Bound states of a waveguide dead end with one lead

· · · · A · ·
· B · · C D E
F G H I J · ·
· K · · L M ·
· N · · · ↓ ·
O P Q · · · ·
· R · · · · ·

A to R are unit squares. The arrow continues its row or column to infinity. With hard walls, bound the eigenvalues λₙ of −∇² below the continuum.

Bounds are rounded outwards (lower ones down, upper ones up). Gaps and binding energies come from the printed numbers.

The lead is 1 wide, so the continuum's edge is π² = 9.869604. Hersch's method gives each shared border its own number p, and adds p∫ψ² over that border to the energy on one side and −p∫ψ² on the other, which changes nothing in total. Each piece then separates into intervals with these Robin coefficients at their ends (∞ at walls), and λ₁ is at least the lowest piece's level. The table gives each interval's two coefficients and its ground state, with rounded constants and coordinates measured within the piece, and adds up the exact levels, each rounded down.

piece | x ends: ground state | y ends: ground state | level ≥
A | (∞, ∞): sin(πx) | (−2.1, ∞): sinh(2.03(1−y)) | 9.86 − 4.12 = 5.74
B | (∞, ∞): sin(πx) | (−2.1, ∞): sinh(2.03(1−y)) | 9.86 − 4.12 = 5.74
C | (∞, 2): sin(2.29x) | (−0.4, 2.1): sin(0.736(1−y) + 0.34) | 5.23 + 0.54 = 5.77
D | (−2, 2.1): sinh(2.00(1−x) + 1.8) | (∞, ∞): sin(πy) | −4.00 + 9.86 = 5.86
E | (−2.1, ∞): sinh(2.03(1−x)) | (∞, ∞): sin(πy) | −4.12 + 9.86 = 5.74
F | (∞, −2.1): sinh(2.03x) | (∞, ∞): sin(πy) | −4.12 + 9.86 = 5.74
G | (2.1, 1.7): cos(1.68x − 0.89) | (2, 2.1): cos(1.74y − 0.86) | 2.83 + 3.01 = 5.84
H | (−1.7, −1.3): cosh(2.01(1−x) − 0.77) | (∞, ∞): sin(πy) | −4.05 + 9.86 = 5.81
I | (1.3, −2): cosh(2.02x + 0.77) | (∞, ∞): sin(πy) | −4.07 + 9.86 = 5.79
J | (2, ∞): sin(2.29(1−x)) | (0.2, 0.4): cos(0.750y − 0.26) | 5.23 + 0.56 = 5.79
K | (∞, ∞): sin(πx) | (1.5, −2): cosh(2.01y + 0.96) | 9.86 − 4.05 = 5.81
L | (∞, 0.8): sin(1.96x) | (∞, −0.2): sin(1.43y) | 3.83 + 2.05 = 5.88
M | (−0.8, ∞): sin(0.759(1−x)) | (2.01, ∞): sin(2.29(1−y)) | 0.57 + 5.24 = 5.81
N | (∞, ∞): sin(πx) | (−1.6, −1.5): cosh(2.02(1−y) − 0.95) | 9.86 − 4.10 = 5.76
O | (∞, −2.1): sinh(2.03x) | (∞, ∞): sin(πy) | −4.12 + 9.86 = 5.74
P | (2.1, 2.1): cos(1.75x − 0.88) | (2.1, 1.6): cos(1.67y − 0.90) | 3.06 + 2.77 = 5.83
Q | (−2.1, ∞): sinh(2.03(1−x)) | (∞, ∞): sin(πy) | −4.12 + 9.86 = 5.74
R | (∞, ∞): sin(πx) | (∞, −2.1): sinh(2.03y) | 9.86 − 4.12 = 5.74

The lead at M, with p = −2.01, has π² − 2.01² ≥ 5.82. So λ₁ ≥ 5.74.

Cutting off a lead 1.5 widths down with a Robin wall of coefficient κ leaves a tail that costs at least its threshold minus κ². So λₙ is at least the smaller of that and the cut region's n-th level, which finite elements bound by Lehmann–Goerisch. The same functions, with tails that decay at the rate κ, give upper bounds. Binding is the edge minus the upper bound.

n | κ | lower | upper | binding/edge | gap/binding
1 | 1.821 | 6.54973 | 6.54991 | 33.6% | 0.0054%
2 | 1.802 | 6.61969 | 6.61988 | 32.9% | 0.0058%
3 | 1.665 | 7.09510 | 7.09536 | 28.1% | 0.0094%
4 | 1.16 | 8.52115 | 8.52151 | 13.7% | 0.027%
5 | 0.4482 | 9.66838 | 9.66861 | 2.04% | 0.11%

Neumann cuts at the arrows' tails leave level 6 at or above 11.22, so exactly five levels lie below the edge. The maps give the trial probabilities in percent (uncertified), with the sign of ψ, or ± where both signs matter.

n = 1, with under 1% in the lead:
 ·  ·  ·  · <1  ·  ·
 ·  5  ·  · <1 <1 <1
 5 50  6 <1 <1  ·  ·
 ·  7  ·  · <1 <1  ·
 ·  3  ·  ·  ·  ·  ·
 2 18  2  ·  ·  ·  ·
 ·  2  ·  ·  ·  ·  ·

n = 2, with under 1% in the lead (rounding makes the sum 99%):
  ·   ·   ·   ·  <1   ·   ·
  ·  −2   ·   ·  <1  <1  <1
 −2 −19  −2  <1  <1   ·   ·
  ·  −2   ·   ·  <1  <1   ·
  ·  +6   ·   ·   ·   ·   ·
 +5 +51  +5   ·   ·   ·   ·
  ·  +5   ·   ·   ·   ·   ·

n = 3, with 1% in the lead:
  ·   ·   ·   ·  +2   ·   ·
  ·  <1   ·   · +29  +6  <1
 <1  <1  <1  +8 +40   ·   ·
  ·  <1   ·   · +11  +3   ·
  ·  <1   ·   ·   ·   ·   ·
 <1  <1  <1   ·   ·   ·   ·
  ·  <1   ·   ·   ·   ·   ·

n = 4, with 8% in the lead:
  ·   ·   ·   ·  +4   ·   ·
  ·  <1   ·   · +26  +9  <1
 <1  <1  <1  −1  ±6   ·   ·
  ·  <1   ·   · −23 −23   ·
  ·  <1   ·   ·   ·   ·   ·
 <1  <1  <1   ·   ·   ·   ·
  ·  <1   ·   ·   ·   ·   ·

n = 5, with 28% in the lead:
  ·   ·   ·   ·  +3   ·   ·
  ·  <1   ·   · +10  +6  +1
 <1  <1  −2 −12 −16   ·   ·
  ·  <1   ·   ·  ±3 +19   ·
  ·  <1   ·   ·   ·   ·   ·
 <1  <1  <1   ·   ·   ·   ·
  ·  <1   ·   ·   ·   ·   ·